Sum-rule bounds on the π polarizability of divinyl ether

Divinyl ether, C₄H₆O, is the planar all-trans zigzag CH₂–CH–O–CH–CH₂, numbered 1 to 5 in that order. Its chain bonds lie in the yz plane at ±30° to +y, with the even atoms towards +z, and all its angles are 120°. Its bonds, and their symmetric copies, are C1–C2 = 1.34, C2–O3 = 1.36 and C–H = 1.09 Å. Ĥ is the Coulomb Hamiltonian of 6 π electrons (32 more are frozen) in 5 orbitals: π₁² π₂² π₃² of Hartree–Fock (RHF) in cc-pVDZ, and the 2 virtual π combinations closest to the STO-3G space. Its rounded integrals define a finite-basis problem, not the continuum one. Energies are in Eh, with totals counted from E(RHF) = −229.778 Eh. The Fock levels are π₁ −0.621 (70% on O3), π₂ −0.390, π₃ −0.320 (28% each on C1 and C5), π₄ 0.271 and π₅ 0.316 (26% each on C2 and C4). Percentages are uncertified weights of orbitals on atoms and, below, of vectors in excitations i → a of the RHF determinant (only the largest are listed).

ψ is the lowest of 28 ¹A₁ states (in C₂v). An excited state n, at ω above it, has strength s = |⟨n|Y|ψ⟩|², where Y sums the electrons' coordinates. Bound α_yy = 2Σs/ω, and likewise α_zz, in atomic units, from the sums m_k = Σsωᵏ, which are expectation values in ψ, and a sharp floor under ω. Bounds are rounded outwards. Widths are taken from the printed bounds; other table entries, intermediate steps and diagnostics use unrounded values.

Y takes ψ into 22 excited ¹B₂ states, as 76% π₃ → π₄ and 18% π₂ → π₅. The lowest (88% π₃ → π₄) has ω ≥ Δ = 0.412. Both ψ and Δ come from an untimed diagonalization, and are then verified. The sums are m₀ = 4.29932, m₁ = 1.81302, m₂ = 0.770700 and m₃ = 0.331862. Putting every ω at Δ gives Unsöld's α_yy ≤ 2m₀/Δ = 8.5986/0.412 ≈ 20.9. The mean is a₁ = m₁/m₀ = 0.42170, so by convexity α_yy ≥ 8.5986/0.42170 ≈ 20.39. With the variance b₁² = m₂/m₀ − a₁² ≈ 0.00143, the worst case is a 2×2 matrix with elements a₁, b₁ and a* that has one level at Δ. That needs a* = 0.412 + 0.00143/(0.42170 − 0.412) ≈ 0.559, so α_yy ≤ 8.5986/(0.42170 − 0.00143/0.5595) ≈ 20.52. From m₃ the true element is a₂ ≈ 0.6933, and 8.5986/(0.42170 − 0.00143/0.6933) ≈ 20.490 is a lower bound again. In general the sums through m_2k fix k Lanczos steps, and α_yy = 2m₀/(a₁ − b₁²/(a₂ − b₂²/…)). As the derivatives of 1/ω alternate in sign, this is too low when cut off after a_k (Gauss), and too high when closed by the a* that puts a pole at Δ (Radau):
k | a_k | b_k | a* | α_yy ≥ | ≤ | width/middle
1 | 0.4217 | 0.03782 | 0.5595 | 20.39 | 20.52 | 0.64%
2 | 0.6933 | 0.3057 | 1.110 | 20.490 | 20.505 | 0.073%
3 | 1.422 | 0.4252 | 0.9923 | 20.5012 | 20.5030 | 0.0088%

The 3 steps take 0.2 ms. At k = 2, Gauss puts the rounded strengths 4.221 at 0.417 and 0.079 at 0.698, and Radau 3.987 at 0.412, 0.311 at 0.541 and 0.002 at 1.272. The uncertified spectrum's main lines are 3.99 at 0.412 (88% π₃ → π₄) and 0.297 at 0.528 (85% π₂ → π₅). Radau's pole at Δ gives 94% of its bound, and the real level 94% of α_yy. The upper side has 13% of the unrounded slack. The oscillator strengths sum to 2m₁ = 3.63, against 6 active electrons.

Z takes ψ into 27 excited ¹A₁ states, as 43% π₂ → π₄, 31% π₁ → π₅ and 21% π₃ → π₅. The lowest (22% π₃² → π₄²) has ω ≥ Δ = 0.405. Here m₀ = 1.095, so α_zz ≤ 2.190/0.405 ≈ 5.41, and then:
k | a_k | b_k | a* | α_zz ≥ | ≤ | width/middle
1 | 0.5562 | 0.09523 | 0.4650 | 3.93 | 4.09 | 4.0%
2 | 0.7458 | 0.2891 | 0.7026 | 4.025 | 4.043 | 0.45%
3 | 1.477 | 0.4047 | 0.6166 | 4.0328 | 4.0347 | 0.047%

By each table's last row, the difference α_yy − α_zz lies in [16.4665, 16.4702], and its sign is settled at k = 1. At a frequency ν < 0.412, 2/ω becomes 1/(ω − ν) + 1/(ω + ν). At k = 3, the ν² coefficient of α_yy lies in [117.74, 117.87], and α_yy(ν) in:
ν | k = 1 | k = 2 | k = 3
0.12 | [22.18, 22.38] | [22.331, 22.359] | [22.3510, 22.3551]
0.25 | [31.44, 32.16] | [31.93, 32.10] | [32.043, 32.080]
0.37 | [88.5, 102.9] | [96.3, 102.2] | [99.7, 102.0]

Changing C2–O3 from 1.36 Å, with new orbitals:
C2–O3 | Δ | m₀ | a₁ | b₁ | α_yy at k = 1 | at k = 3
1.20 Å | 0.388 | 4.926 | 0.3980 | 0.0485 | [24.75, 24.99] | [24.9592, 24.9636]
1.50 Å | 0.430 | 3.871 | 0.4407 | 0.0328 | [17.570, 17.652] | [17.6433, 17.6443]
1.60 Å | 0.442 | 3.632 | 0.4524 | 0.0295 | [16.058, 16.118] | [16.1124, 16.1130]

So α_yy falls at each step from 1.20 Å to 1.60 Å.